21 + 4 + 2 unequal charges on the sphere S² with the logarithmic repulsion −ln r

27 classical particles lie on the unit sphere in ℝ³: 21 of kind A with charge q = 1, 4 of kind B with charge q = 3 and 2 of kind C with charge q = 4. A pair at chord distance r has the energy qq′ times −ln r. Enclose the lowest total energy E₀.

Bounds are rounded outwards (lower ones down, upper ones up). Unless stated otherwise, gaps come from the printed bounds.

With t = x·y = 1 − r²/2, two unit charges have f(t) = −½ ln(2 − 2t). The zonal polynomials of S² are P₁ = t, P₂ = (3t² − 1)/2, P₃ = (5t³ − 3t)/2, P₄ = (35t⁴ − 30t² + 3)/8, … By the addition theorem, Σ_ij z_i z_j P_k(t_ij) ≥ 0 for any weights z.

First take z = q. Then any h = Σ c_k P_k ≤ f with c₁, c₂, … ≥ 0 gives E₀ ≥ [1681c₀ − 89h(1)]/2, as Σq = 41 and Σq² = 89. That is the Delsarte–Yudin problem for M = 1681/89 ≈ 18.888 equal particles. If their low multipoles vanished, a particle's partners would have Σ t^j = M⟨t^j⟩ − 1, with the uniform average ⟨t^j⟩, that is −1, 5.2959, −1, 2.7775, −1, 1.6982, … The best h of degree m touches f at the nodes t of their Gauss or Radau rule, with weights w, and proves 44.5 Σ w f. The table uses the unrounded t and w.
m | t (w) | f(t) | lower bound
1 | −0.056 (17.89) | −0.3738 | −297.6
2 | −1 (4.42), 0.254 (13.46) | −0.6931, −0.1998 | −256.2
3 | −0.609 (8.76), 0.474 (9.13) | −0.5842, −0.02517 | −238.0
4 | −1 (1.91), −0.353 (8.86), 0.567 (7.12) | −0.6931, −0.4977, 0.07159 | −232.42
5 | −0.805 (4.56), −0.121 (7.56), 0.622 (5.76) | −0.6417, −0.4038, 0.1403 | −230.18
6 | −1 (0.88), −0.674 (4.92), −0.032 (6.74), 0.637 (5.35) | −0.6931, −0.6043, −0.3624, 0.1605 | −229.77

A single h touches f at the same t for all pairs, whatever their charges. Instead give pairs of the kinds a and b their own h_ab = c_ab + Σ G_k[a, b] P_k ≤ f. If the matrices G_k are positive semidefinite, each multipole term T_k = ½ Σ_ij q_i q_j G_k[a_i, a_j] P_k(t_ij) is nonnegative, and E is a constant plus Σ_pairs qq′(f − h_ab) + Σ T_k. A certificate of degree 3, checked in interval arithmetic, is
h_AA = −0.24524 + 0.6427 P₁ + 0.2492 P₂ + 0.1086 P₃
h_AB = −0.24716 + 0.6204 P₁ + 0.2252 P₂ + 0.08 P₃
h_AC = −0.24944 + 0.6091 P₁ + 0.2124 P₂ + 0.0688 P₃
h_BB = −0.25192 + 0.599 P₁ + 0.2037 P₂ + 0.059 P₃
h_BC = −0.2552 + 0.588 P₁ + 0.1921 P₂ + 0.0507 P₃
h_CC = −0.25881 + 0.5773 P₁ + 0.1812 P₂ + 0.0436 P₃
The G_k pass an exact positivity test, with determinants 2.8×10⁻⁹, 1.7×10⁻⁹, 6.6×10⁻¹¹. The constant is qq′c_ab for each pair, less ½q² Σ_k G_k[a, a] for each particle:
E₀ ≥ 210 × (−0.24524) + 252 × (−0.24716) + 168 × (−0.24944) + 54 × (−0.25192) + 96 × (−0.2552) + 16 × (−0.25881) − 10.5 × 1.0005 − 18 × 0.8617 − 16 × 0.8021 = −236.78393.

Semidefinite programs give the best certificates. The middle columns are the dual optimum's nearest shell with at least 0.05 partners, as t (partners), and are uncertified.
degree | A around A | A around B | A around C | B around B | B around C | C around C | lower bound | seconds
1 | 0.005 (20) | −0.047 (21) | −0.076 (21) | −0.102 (3) | −0.132 (4) | −0.163 (1) | −297.2 | 0.09
2 | 0.338 (15.71) | 0.264 (15.62) | 0.224 (14.15) | 0.184 (2.14) | 0.14 (3.37) | 0.094 (1) | −255.6 | 0.1
3 | 0.577 (11.2) | 0.482 (9) | 0.426 (10.25) | 0.38 (2.45) | 0.32 (1.91) | 0.258 (0.98) | −236.77 | 0.2
6 | 0.792 (5.42) | 0.634 (5.68) | 0.553 (6.68) | 0.475 (1.18) | 0.383 (2.71) | −0.577 (1) | −226.99 | 0.4
9 | 0.827 (3.57) | 0.677 (5.63) | 0.61 (6.22) | 0.488 (1.21) | 0.413 (0.78) | 0.333 (0.78) | −225.988 | 0.6
15 | 0.829 (3.34) | 0.682 (5.88) | 0.613 (6.4) | 0.499 (0.6) | 0.42 (1.16) | 0.336 (0.22) | −225.9442 | 1.1
24 | 0.829 (3.27) | 0.682 (6.15) | 0.613 (6.38) | 0.499 (0.42) | 0.42 (1.14) | 0.337 (0.25) | −225.9436 | 2.6

The best of 800 numerical descents (point group C1) has its nearest pairs in these ranges (up to four in a row).
pairs | t (partners) | energy of all such pairs
A around A | 0.86 to 0.77 (3.14), 0.6 to 0.32 (3.33), 0.22 to −1 (13.52) | −52.46254
A around B | 0.71 to 0.6 (6.5), 0.36 to 0.14 (5.25), −0.15 to −0.3 (2.5), −0.36 to −0.52 (1.75) | −58.55826
A around C | 0.65 to 0.54 (6.5), 0.26 (0.5), 0.15 to −0.01 (5), −0.23 to −0.27 (1.5) | −49.09723
B around B | 0.03 to 0.02 (1), −0.04 to −0.05 (1), −0.5 (0.5), −0.88 (0.5) | −23.53862
B around C | 0.44 to 0.42 (1.5), −0.08 (0.5), −0.59 to −0.68 (2) | −35.43172
C around C | −0.17 (1) | −6.78133
So −225.9436 ≤ E₀ ≤ −225.8697. Relative to the correlation energy (the 72.12 saved over random positions), the gap is 5.4% with a single h of degree 6, and with matrices 99% at degree 1, 41% at 2, 15% at 3, 1.6% at 6, 0.16% at 9, 0.10% at 15 and 0.10% at 24.

From unrounded values, the last gap comes from f − h on AA pairs (25%), f − h on AB pairs (13%), f − h on AC pairs (10%), T₉ (10%) and other terms, each no larger (42% in all). In the degree-24 certificate, the top eigenvectors of G₁, G₂, …, times the charges, weight a C 3.7, 3.14, 2.36, 1.44, 0.49, −0.39, −1.11 times as much as an A, against the charge ratio 4.